The monomer–dimer gas on a two-dimensional net with coordination 4 and 5

The infinite net has sites A, B, C and D in each cell (r₁,r₂). The bonds are A–A(0,1), A–B, A–D, A–D(0,−1), B–B(0,1), B–C(−1,0), C–C(0,1), C–D, D–D(0,1) and their translates, where a bare letter means cell 0. Dimers cover bonds, no two sharing a site, with activity z = 1/4. Bound the pressure p = lim (ln Z)/N per site.

Bounds are rounded outwards (lower ones down, upper ones up). Gaps and percentages come from the printed numbers.

By Heilmann–Lieb the matching polynomial's roots are real, with squares x ≤ 4(5 − 1) = 16. So p is the mean of g(x) = ½ ln(1 + (1/4)x), whose derivatives alternate in sign. By Godsil, ⟨xᵏ⟩ counts closed walks of length 2k on the tree of self-avoiding paths.

From A or D, the paths of 1, 2, … steps number 5, 19, 63, 198, 618, and the closed walks of 2, 4, … steps 5, 5² + 4×4 + 3 = 44, 5³ + 2×5×19 + 4×4² + 3² + 63 = 451, then 4951 and 56476.
From B or C, the paths of 1, 2, … steps number 4, 13, 46, 154, 510, and the closed walks of 2, 4, … steps 4, 4² + 4 + 3×3 = 29, 4³ + 2×4×13 + 4² + 3×3² + 46 = 257, then 2534 and 26713.
With two rings of 3 bonds per cell, the mean first departs from that on the tree of all non-reversing paths at k = 3: 357 − 6×2/4 = 354.

For k = 0, 1, …, the moments mₖ = ⟨xᵏ⟩ begin 1, 9/2, 73/2, 354, 7485/2, 83189/2, 477383, 11202809/2. The means of (16 − x)xᵏ begin 23/2, 71/2, 230, 3843/2, 36571/2, 188129.

A Gauss, Radau or Lobatto rule replaces the spectrum by a few weighted nodes with the same moments up to order K, fixing none, one or both ends of x's range as nodes. The others are the roots of a polynomial that is orthogonal under the weight which vanishes at those ends. The rule integrates a Hermite interpolant of g, whose remainder has one sign, so rules with a node at 0 give lower bounds and the others upper bounds.
K = 1: Lobatto gives (23/32) g(0) + (9/32) g(16), so p ≥ 0.226.
   Gauss gives g(9/2), so p ≤ 0.377.
K = 2: Radau gives (65/146) g(0) + (81/146) g(73/9), so p ≥ 0.307.
   Radau gives (529/594) g(71/23) + (65/594) g(16) ≈ 0.255 + 0.088, so p ≤ 0.343.
K = 3: Lobatto gives 0.3763 g(0) + 0.5755 g(460/71) + 0.04822 g(16) ≈ 0 + 0.2771 + 0.0388, so p ≥ 0.3159.
   Gauss, from the roots of 65x² − 759x + 1043, gives 0.65756 g(1.5909) + 0.34244 g(10.086) ≈ 0.11009 + 0.21555, so p ≤ 0.3257.
K = 4: Radau, from the roots of 1043x² − 15681x + 45141, gives 0.2801 g(0) + 0.48521 g(3.8801) + 0.234647 g(11.1545) ≈ 0 + 0.16450 + 0.15628, so p ≥ 0.3207.
   Radau, from the roots of 5539x² − 55729x + 61253, gives 0.59079 g(1.2559) + 0.3877 g(8.805) + 0.02152 g(16) ≈ 0.08066 + 0.22555 + 0.01732, so p ≤ 0.3236.
K = 5: Lobatto, from the roots of 61253x² − 828761x + 2054011, gives 0.2522 g(0) + 0.461557 g(3.26751) + 0.27679056 g(10.262616) + 0.009454 g(16) ≈ 0 + 0.137802 + 0.175948 + 0.007608, so p ≥ 0.32135.
   Gauss, from the roots of 12646x³ − 232307x² + 1039857x − 676835, gives 0.46677 g(0.78154) + 0.359725 g(5.81825) + 0.173508 g(11.7702) ≈ 0.041652 + 0.161507 + 0.119012, so p ≤ 0.32218.
K = 6: Radau, from the roots of 676835x³ − 14607307x² + 88337649x − 130309444, gives 0.2023 g(0) + 0.38633 g(2.1841) + 0.274335 g(7.26607) + 0.137070 g(12.1316) ≈ 0 + 0.084160 + 0.142037 + 0.095571, so p ≥ 0.32176.
   Radau, from the roots of 2762767x³ − 46903847x² + 188459877x − 105312836, gives 0.43128 g(0.66436) + 0.35780 g(5.1315) + 0.20696 g(11.181) + 0.003959 g(16) ≈ 0.03313 + 0.14767 + 0.13802 + 0.00319, so p ≤ 0.32201.

Gaps are relative to the last row's midpoint, p ≈ 0.322, and some odd K are skipped.
K | p ≥ | p ≤ | gap/p
6 | 0.32176 | 0.32201 | 0.078%
7 | 0.321816 | 0.321890 | 0.023%
8 | 0.321852 | 0.321876 | 0.0075%
10 | 0.3218606 | 0.3218630 | 0.00075%
12 | 0.32186142 | 0.32186167 | 7.8×10⁻⁵%
These rules and 14 exact moments took 2 s. The Mayer series begins 9/16 − 73/128 + 59/64 − 7485/4096 ≈ −0.9133, with growing terms. At K = 8, knowing only x ≤ 32 gives p ≤ 0.321883, and having no ceiling p ≤ 0.321890, which multiply the gap by 1.3 and 1.6.

The covered share of the sites is ρ = ⟨zx/(1 + zx)⟩. Its derivatives in x alternate too, and the rules without the top node are Padé approximants. These are the first few.
ρ ≤ 9z/(2 + 9z) ≤ 0.5295
ρ ≥ 81z/(18 + 146z) ≥ 0.3715
ρ ≤ (585z + 2086z²)/(130 + 1518z + 2086z²) ≤ 0.4324
ρ ≥ (9387z + 64990z²)/(2086 + 31362z + 90282z²) ≥ 0.4116
ρ ≤ (113814z + 1167605z² + 1353670z³)/(25292 + 464614z + 2079714z² + 1353670z³) ≤ 0.4190
K = 12 gives 0.4171111 ≤ ρ ≤ 0.4171142. The Bethe approximation, which ignores rings, gives p ≈ 0.32214, and that lies 0.086% of p above the upper bound.